59 particles with the inverse-cube repulsion 1/r³ in a periodic 2D cell

59 identical classical particles lie in a periodic cell of area 59, which is a square. They and their images interact by v(r) = 1/r³. Enclose e₀, the least value of the energy per particle e.

Bounds, including those on the frustration, are rounded outwards (lower ones down, upper ones up). Gaps come from the printed bounds.

The edges are 7.681, 7.681, and the wave exp(2πik·x) with indices (n₁ n₂) has k² = q/59, where q = n₁² + n₂². Take Ewald's split v = s + w with s = ∫ exp(−τr²) τ^(1/2) dτ/Γ(3/2) over τ > π, and let a hat denote the Fourier transform. Then e = b + ½ Σ s(r) + ½ Σ m ŵ(k). The first sum is over a particle's partners and images, averaged over particles, and the second over k ≠ 0, with m = |Σ exp(2πik·x)|²/3481. The constant is b = [ŵ(0) − w(0)]/2 = 4.18879. Both sums are nonnegative, so e₀ ≥ 4.188.

A Bravais lattice fits if its reciprocal basis has integer indices with determinant ±59. The best found are:
basis | q | first three r (partners) | ½ Σ s | ½ Σ m ŵ | e, at most
(6 −5) (7 4) | 61, 65 | 1.017 (2), 1.05 (2), 1.179 (2) | 0.1701 | 0.1102 | 4.4691
(7 −3) (1 8) | 58, 65 | 0.991 (2), 1.05 (2), 1.228 (2) | 0.1833 | 0.1171 | 4.4892
(7 −2) (5 7) | 53, 74 | 0.948 (2), 1.12 (2), 1.2 (2) | 0.20421 | 0.12733 | 4.5204
(1 7) (8 −3) | 50, 73 | 0.921 (2), 1.112 (2), 1.282 (2) | 0.2365 | 0.1436 | 4.569
The best of 304 numerical descents is lower by 0.0051. A particle's nearest partners average 0.47 at 0.97–1.00, 5.08 at 1.02–1.14, 0.068 at 1.15, 0.068 at 1.18, 0.068 at 1.20 and 0.068 at 1.23, and its verified energy gives e₀ ≤ 4.4640.

Following Delsarte and Yudin, move a function g(x) = Σ g_k cos(2πk·x)/59 from the first sum to the second. Both stay nonnegative if g lies below s summed over images and g_k ≥ −ŵ(k), and the bound rises by [g₀ − g(0)]/2. Linear programs find g, and Taylor bounds on boxes prove the inequality. Gaps are relative to the 0.275 between b and the upper bound. Unused waves have g_k = 0, so their ½ Σ m ŵ is dropped, which is listed for the best trial on the same scale. The relaxed (dual) optimum can give an unused wave an impossible m ≤ −0.002, and the first with k² < 5.5 is named.
q up to | waves | lower bound | gap | dropped | violated | seconds
18 | 60 | 4.206 | 94% | 39% | m(4 2) = −0.44 | 0.2
37 | 120 | 4.298 | 60% | 38% | m(6 2) = −0.32 | 0.5
65 | 212 | 4.339 | 45% | 26% | m(9 1) = −0.063 | 0.4
130 | 420 | 4.4450 | 6.9% | under 0.1% | m(10 6) = −0.15 | 0.6
197 | 620 | 4.4475 | 6.0% | under 0.1% | m(14 2) = −0.024 | 1.2
296 | 940 | 4.4476 | 6.0% | under 0.1% | m(17 3) = −0.039 | 1.1
So 4.4476 ≤ e₀ ≤ 4.4640.

Some waves of the best certificate, with m averaged over those related by symmetry (uncertified; 0 means zero within the solvers' tolerance):
indices | number | q | k | ŵ | ŵ + g_k | m, relaxed | m, trial
(1 0) | 4 | 1 | 0.130 | 8.09 | 8.79 | 0 | 1×10⁻⁵
(1 1) | 4 | 2 | 0.184 | 6.61 | 7.26 | 0 | 3×10⁻⁵
(2 0) | 4 | 4 | 0.260 | 4.87 | 5.42 | 0 | 2×10⁻⁵
(7 0) | 4 | 49 | 0.911 | 0.121 | 0.0408 | 0 | 0.0038
(5 5) | 4 | 50 | 0.921 | 0.113 | 0.0344 | 0 | 6×10⁻⁵
(7 1) | 8 | 50 | 0.921 | 0.113 | 0.0352 | 0 | 0.0051
(6 4) | 8 | 52 | 0.939 | 0.0986 | 0.024 | 0 | 0.0062
(7 2) | 8 | 53 | 0.948 | 0.0922 | 0.021 | 0 | 0.0022
(7 3) | 8 | 58 | 0.991 | 0.0661 | 0.0067 | 0 | 0.0045
(6 5) | 8 | 61 | 1.017 | 0.0542 | 0.00040 | 0 | 0.084
(8 0) | 4 | 64 | 1.042 | 0.0446 | 0 | 0.083 | 0.0091
(7 4) | 8 | 65 | 1.050 | 0.0418 | 0 | 0.12 | 0.0074
(8 1) | 8 | 65 | 1.050 | 0.0418 | 0 | 0.017 | 0.025
(8 2) | 8 | 68 | 1.074 | 0.0344 | 0 | 0.37 | 0.34
(6 6) | 4 | 72 | 1.105 | 0.0266 | 0 | 0.39 | 0.23
(8 3) | 8 | 73 | 1.112 | 0.0249 | 0.00044 | 0 | 0.093
(7 5) | 8 | 74 | 1.120 | 0.0234 | 0 | 0.0062 | 0.017
(8 4) | 8 | 80 | 1.164 | 0.0160 | 0.0039 | 0 | 0.0090
(9 0) | 4 | 81 | 1.172 | 0.0150 | 0.0036 | 0 | 0.00068
(9 1) | 8 | 82 | 1.179 | 0.0141 | 0.0039 | 0 | 0.00078
Over all waves, and from unrounded values, the trial's ½ Σ (ŵ + g_k) m is 55% of the gap, with 4% from (7 1), and its pairs' s − g is the rest.

The infinite triangular crystal has e = 4.4464. This cell provably frustrates it, by between 0.0012 and 0.018 per particle.